Counting the bound states of a well between two plateaus

(a) A particle on the line has H = −d²/dx² + V with V = −2 tanh⁴x + 8 tanh²x − 2 tanh x (ħ²/2m = 1). How many levels E₀ < E₁ < … lie below the continuum? Also enclose the highest of them.
(b) As in (a), with V = −2 tanh⁴x + 12 tanh²x − 2 tanh x.

Bounds are rounded outwards (lower ones down, upper ones up). Gaps and percentages come from the rounded numbers as printed.

(a) Put t = tanh x ∈ (−1, 1), so that t′ = 1 − t² and V = −2t⁴ + 8t² − 2t, which tends to 8 on the left and 4 on the right. The continuum starts at 4, which is also the min–max value of any level that doesn't exist.

The Rosen–Morse potential V₀ = 6t² − 2t has levels eₙ = 6 − (2 − n)² − 1/(2 − n)² while 2 − n > 1, and a continuum from 4. Since
  V − V₀ = 2t² − 2t⁴ = 2t²(1 − t²) ≥ 0
min–max gives E₁ ≥ 4. So there is at most one level.

Take ψ = φ = e^(x/2) sech²x, so that ψ′/φ = 1/2 − 2t. Averaging over the normalized φ², (n + 4)⟨tⁿ⁺¹⟩ = n⟨tⁿ⁻¹⟩ + ⟨tⁿ⟩, so ⟨t⟩ = 1/4, ⟨t²⟩ = 1/4 and ⟨t⁴⟩ = 1/8. Then
  kinetic = ⟨4t² − 2t + 1/4⟩ = 1 − 1/2 + 1/4 = 3/4
  potential = ⟨−2t⁴ + 8t² − 2t⟩ = −1/4 + 2 − 1/2 = 5/4
and E₀ ≤ 3/4 + 5/4 = 2. That is below 4, so the count is exactly one.

For real W(x), integrating ‖ψ′ + Wψ‖² by parts gives H = A†A + U, with A = d/dx + W and U = V + W′ − W². As A†A ≥ 0, E₀ ≥ inf U, and a number lies under U if the difference can be written with no negative term. With W = bt + a, U = −2t⁴ + (−b² − b + 8)t² − (2ab + 2)t + b − a², and inf U is largest near a = −0.500 and b = 2.00. For W = 2t − 1/2,
  W′ = 2 − 2t² and W² = 4t² − 2t + 1/4
  U = −2t⁴ + 2t² + 7/4
  U − 7/4 = 2t² − 2t⁴ = 2t²(1 − t²) ≥ 0
so E₀ ≥ 7/4 = 1.75.

So 1.750 ≤ E₀ ≤ 2.000, a gap of 13% of its binding energy (2.00). Numerically (uncertified) E₀ ≈ 1.9961. On the same scale the lower bound misses it by 12%, and the upper by 0.20%.

(b) Put t = tanh x ∈ (−1, 1), so that t′ = 1 − t² and V = −2t⁴ + 12t² − 2t, which tends to 12 on the left and 8 on the right. The continuum starts at 8, which is also the min–max value of any level that doesn't exist.

The Rosen–Morse potential V₀ = 12t² − 2t has levels eₙ = 12 − (3 − n)² − 1/(3 − n)² while 3 − n > 1, and a continuum from 10. Since
  V − V₀ + 2 = 2 − 2t⁴ = (1 − t²)(2t² + 2) ≥ 0
min–max gives E₂ ≥ 10 − 2 = 8. So there are at most two levels.

Take φ = e^(x/2) (sech x)^(3/2) and the orthogonal χ = (t − 1/3)φ. Matrix elements are taken as (g, Hh) = ∫(g′h′ + Vgh). Averaging over the normalized φ², (n + 3)⟨tⁿ⁺¹⟩ = n⟨tⁿ⁻¹⟩ + ⟨tⁿ⟩, so ⟨t⟩ = 1/3, ⟨t²⟩ = 1/3, ⟨t³⟩ = 1/5, ⟨t⁴⟩ = 1/5, ⟨t⁵⟩ = 1/7 and ⟨t⁶⟩ = 1/7. Then
  (φ, Hφ) = ⟨−2t⁴ + 57t²/4 − 7t/2 + 1/4⟩ = −2/5 + 19/4 − 7/6 + 1/4 = 103/30
  (φ, Hχ) = ⟨−2t⁵ + 2t⁴/3 + 63t³/4 − 35t²/4 − t/12 + 5/12⟩ = −2/7 + 2/15 + 63/20 − 35/12 − 1/36 + 5/12 = 148/315
  (χ, Hχ) = ⟨−2t⁶ + 4t⁵/3 + 649t⁴/36 − 15t³ − t²/2 + 13t/9 + 25/36⟩ = −2/7 + 4/21 + 649/180 − 3 − 1/6 + 13/27 + 25/36 = 1436/945
  ‖χ‖² = ⟨t² − 2t/3 + 1/9⟩ = 1/3 − 2/9 + 1/9 = 2/9
The Ritz values solve (E − 103/30)(E − 718/105) = 10952/11025, so E₀ ≤ 719/140 − √((143/84)² + 10952/11025) < 3.164 and E₁ ≤ 719/140 + √((143/84)² + 10952/11025) < 7.109. That is below 8, so the count is exactly two.

The Rosen–Morse potential V₀ = 999t²/100 − 99t/50 has levels eₙ = 999/100 − (27/10 − n)² − (9801/10000)/(27/10 − n)² while 27/10 − n > 3√11/10, and a continuum from 801/100. Since
  V − V₀ + 1/50 = −2t⁴ + 201t²/100 − t/50 + 1/50 = 2t²(t + 1)(1 − t) + t²/100 + (1/50)(1 − t) ≥ 0
min–max gives E₁ ≥ 195389/28900 − 1/50 = 194811/28900.

So 6.740 ≤ E₁ ≤ 7.109, a gap of 40% of its binding energy (0.914). Numerically (uncertified) E₁ ≈ 7.0864. On the same scale the lower bound misses it by 38%, and the upper by 2.5%.